Driven two-photon Jaynes–Cummings model with a Stark term: lowest level of a sector

A doublet (σz = ±1, σ₊ = σ₋† = |↑⟩⟨↓|) couples to an untruncated oscillator a. In units of a's quantum,
H = a†a + 2.5σz + 0.1σz a†a + 0.4(a²σ₊ + a†²σ₋) + 0.25(σ₊ + σ₋).
Enclose the lowest energy E among the states that H connects to |0,↓⟩ (no quanta).

Bounds are rounded outwards (lower ones down, upper ones up). Gaps, misses and percentage errors come from the printed numbers.

a²σ₊ annihilates |0,↓⟩, and σ₊ and a†²σ₋ alternately generate |0,↓⟩, |0,↑⟩, |2,↓⟩, |2,↑⟩, |4,↓⟩, …. In this chain d(n) = ⟨n|H|n⟩ and β(n) = ⟨n−1|H|n⟩², counting sites from 0.
|2j,↓⟩: d(2j) = 2j − 2.5 − 0.1(2j) = 1.8j − 2.5, β(2j) = 0.16(2j)(2j−1).
|2j,↑⟩: d(2j+1) = 2j + 2.5 + 0.1(2j) = 2.2j + 2.5, β(2j+1) = 0.0625.
Thus d = −2.5, 2.5, −0.7, 4.7, 1.1, 6.9, 2.9, 9.1, … and β = 0, 0.0625, 0.32, 0.0625, 1.92, 0.0625, 4.8, 0.0625, ….

For any weight q > 0, a link can lower the energy by at most qψ(n)² + (β/q)ψ(n−1)², by a completed square. So H ≥ diag R, with R(n) = d(n) − q(n) − β(n+1)/q(n+1) and q(0) = 0. The weights q(2j) = 0.2(2j) and q(2j+1) = 2.5 give
R(2j) = 1.8j − 2.5 − 0.2(2j) − 0.025 = 1.4j − 2.525,
R(2j+1) = 2.2j + 2.5 − 2.5 − 0.8(2j+1) = 0.6j − 0.8.
So R = −2.525, −0.8, −1.125, −0.2, 0.275, … and E ≥ R(0) = −2.525.

Now keep sites 0 to 3 exact. For the tail, q(2j) = 0.8(2j) and q(2j+1) = 6.25 give
R(2j) = 1.8j − 2.5 − 0.8(2j) − 0.01 = 0.2j − 2.51,
R(2j+1) = 2.2j + 2.5 − 6.25 − 0.2(2j+1) = 1.8j − 3.95.
Beyond site 3, R(n) ≥ R(4) = −2.11 ≥ x = −2.5131, so there the pivots of H − x, eliminated inwards by p(n) = d(n) − x − β(n+1)/p(n+1), are at least q(n). From q(4) = 3.2, rounding down:
p(3): 7.2131 − 1.92/3.2 → 6.6131
p(2): 1.8131 − 0.0625/6.6131 → 1.8036
p(1): 5.0131 − 0.32/1.8036 → 4.8356
p(0): 0.0131 − 0.0625/4.8356 → 0.0001
All are positive, so E ≥ −2.5131. The state ψ = (100, −5, 2) has Σψ² = 10029 and Σdψ² = −25000 + 62.5 − 2.8 = −24940.3, and the links subtract 2(500√0.0625 + 10√0.32) ≥ 261.3, so ⟨H⟩ ≤ (−24940.3 − 261.3)/10029 ≤ −2.5128.

The coupling lowers the level by S = d(0) − E ≈ 0.0129. Each row is a separate certificate, whose pivots keep more digits than the worked ones.
last site kept | lower (pivots) | upper (chain cut there) | gap/S | time
1 | −2.51299 | −2.51246 | 0.041 | 4 ms
2 | −2.5129255 | −2.5129228 | 2.1e-4 | 3 ms
3 | −2.51292527 | −2.51292506 | 1.6e-5 | 3 ms
4 | −2.5129252424 | −2.5129252418 | 4.7e-8 | 3 ms

The bound −2.525 misses by 94% of S, of which 41% is ⟨R⟩ − R(0) and 59% the dropped squares. Uncertified, ⟨a†a⟩ ≈ 5.25e-4 and ⟨σz⟩ ≈ −0.995.

Second-order perturbation theory about site 0 gives −2.5 − 0.0625/5 ≈ −2.5125000, which is too high by 3.3% of S. Fourth order adds (0.0625/5²)(0.0625/5 − 0.32/1.8) ≈ −0.0004132, and the sum, −2.5129132, is too high by 0.093% of S.

With the couplings scaled by λ, new round weights, and the miss and S taken from each row's upper bound:
λ | bound from the least R | E | its miss/S
0.25 | −2.503125 | [−2.500783, −2.500782] | 300%
0.5 | −2.50625 | [−2.50316, −2.50315] | 98%
1.5 | −2.5563 | [−2.5304, −2.5303] | 86%
2 | −2.56250 | [−2.55748, −2.55747] | 8.8%